Frustrating spins 1 on a triangulated polyhedron with 9 vertices

All 9 sites have spin s = 1. H = Σ J Sᵢ·Sⱼ over 21 bonds:
J = 1 on 1–2, 2–3, 2–9, 3–5, 4–5, 5–6, 6–8, 7–8, 8–9
J = x on 1–3, 1–9, 2–5, 2–8, 3–4, 3–6, 3–9, 4–6, 5–8, 6–7, 6–9, 7–9
As x rises from 0, bound the first point x* at which the ground state's total spin changes.

Bounds are rounded outwards (lower ones down, upper ones up), and the intercepts and slopes of the states' lines are rounded up. Percentages come from the printed bounds.

Write H = A + xB. For x ≤ 0, Lieb–Mattis applies to the sublattices {1,3,4,6,7,9} and {2,5,8}, of spins 6×1 = 6 and 3×1 = 3, so S = 3. Let E be the lowest energy with S = 3, and F that of the other 9 sectors. Certified diagonalization (0.5 s) gives, at x = 0:
S | multiplets | energy ≥ | slope ⟨B⟩ ≤
0 | 232 | −9.557 | 3.899
1 | 603 | −10.294 | 6.282
2 | 750 | −11.023 | 8.464
3 | 672 | −11.680 | 10.590
4 | 468 | −9.511 | 10.776
5 | 258 | −6.857 | 10.917
6 | 111 | −3.706 | 11.008
The 3 sectors left out have energy ≥ −0.011.

Split B into solvable pieces, with S(…) summing spins:
  0.5 S(1,3,9)² ≥ 0; likewise S(3,4,6)² and S(6,7,9)²
  0.5 S(2,5,8)² ≥ 0
Subtract the squares' s(s+1) terms, 6×2 = 12. So B ≥ −12. By Weyl, F ≥ −11.023 − 12x while E's state at x = 0 gives E ≤ −11.679 + 10.59x, so x* ≥ 0.656/22.59 ≥ 0.0290.

E and F are concave, so they lie above their chords and below their states' lines ⟨A⟩ + x⟨B⟩. The spin holds while one of E's lines is under F's chords, and has changed once one of F's lines is under E's chords. A coarse scan first finds the spin changed at x = 0.5, so start there.
x = 0.5: E ≥ −7.537 with line −7.471 − 0.131x, and F ≥ −9.103 (S = 0) with line −8.449 − 1.306x.
  −11.679 + 10.59x minus F's chord is −0.656 at 0 and 2.719 at 0.5, so x* ≥ 0.5×0.656/3.375 ≥ 0.097.
  −8.449 − 1.306x minus E's chord is 3.231 at 0 and −1.565 at 0.5, so x* ≤ 0.5×3.231/4.796 ≤ 0.34.
x = 0.2: E ≥ −9.648 with line −11.568 + 9.608x, and F ≥ −9.445 (S = 2) with line −10.868 + 7.122x.
  [0, 0.2] is safe: at worst, at 0.2, −9.646 < −9.445.
  −11.568 + 9.608x minus F's chord is −0.2014 at 0.2 and 2.339 at 0.5, so x* ≥ 0.2 + 0.3×0.2014/2.5404 ≥ 0.223.
  −8.449 − 1.306x minus E's chord is 0.9378 at 0.2 and −1.565 at 0.5, so x* ≤ 0.2 + 0.3×0.9378/2.5028 ≤ 0.313.
x = 0.35: E ≥ −8.311 with line −11.105 + 7.986x, and F ≥ −9.013 (S = 0) with line −8.971 − 0.117x.
  −11.568 + 9.608x minus F's chord is −0.2014 at 0.2 and 0.8078 at 0.35, so x* ≥ 0.2 + 0.15×0.2014/1.0092 ≥ 0.229.
  −8.971 − 0.117x minus E's chord is 0.6536 at 0.2 and −0.70095 at 0.35, so x* ≤ 0.2 + 0.15×0.6536/1.35455 ≤ 0.273.
x = 0.25: E ≥ −9.177 with line −11.477 + 9.206x, and F ≥ −9.104 (S = 2) with line −10.726 + 6.494x.
  [0.2, 0.25] is safe: at worst, at 0.25, −9.175 < −9.104.
  −11.477 + 9.206x minus F's chord is −0.0715 at 0.25 and 0.7581 at 0.35, so x* ≥ 0.25 + 0.1×0.0715/0.8296 ≥ 0.258.
  −8.971 − 0.117x minus E's chord is 0.17675 at 0.25 and −0.70095 at 0.35, so x* ≤ 0.25 + 0.1×0.17675/0.8777 ≤ 0.271.
x = 0.275: E ≥ −8.9494 with line −11.4147 + 8.9653x, and F ≥ −9.0208 (S = 0) with line −9.1165 + 0.3485x.
  −11.4147 + 8.9653x minus F's chord is −0.069375 at 0.25 and 0.0715575 at 0.275, so x* ≥ 0.25 + 0.025×0.069375/0.1409325 ≥ 0.2623.
  −9.1165 + 0.3485x minus E's chord is 0.147625 at 0.25 and −0.0712625 at 0.275, so x* ≤ 0.25 + 0.025×0.147625/0.2188875 ≤ 0.2669.
x = 0.265: E ≥ −9.0395 with line −11.4417 + 9.0652x, and F ≥ −9.0247 (S = 0) with line −9.1363 + 0.4217x.
  [0.25, 0.265] is safe: at worst, at 0.265, −9.039 < −9.025.
  −11.4417 + 9.0652x minus F's chord is −0.014722 at 0.265 and 0.07203 at 0.275, so x* ≥ 0.265 + 0.01×0.014722/0.086752 ≥ 0.2666.
  −9.1363 + 0.4217x minus E's chord is 0.0149505 at 0.265 and −0.0709325 at 0.275, so x* ≤ 0.265 + 0.01×0.0149505/0.085883 ≤ 0.2668.

So 0.2666 ≤ x* ≤ 0.2668. The width is 0.075% of the lower end, and Weyl's bound reached 11% of that end. To first order in x, S = 2 would cross at (−11.023 + 11.68)/(10.59 − 8.464) ≈ 0.309. Classical spins start to cant near 0.232. Further diagonalization finds a ground state with S = 0 at x = 0.268, 0.5, 1, 1.5, 2, 3, 5 and 10.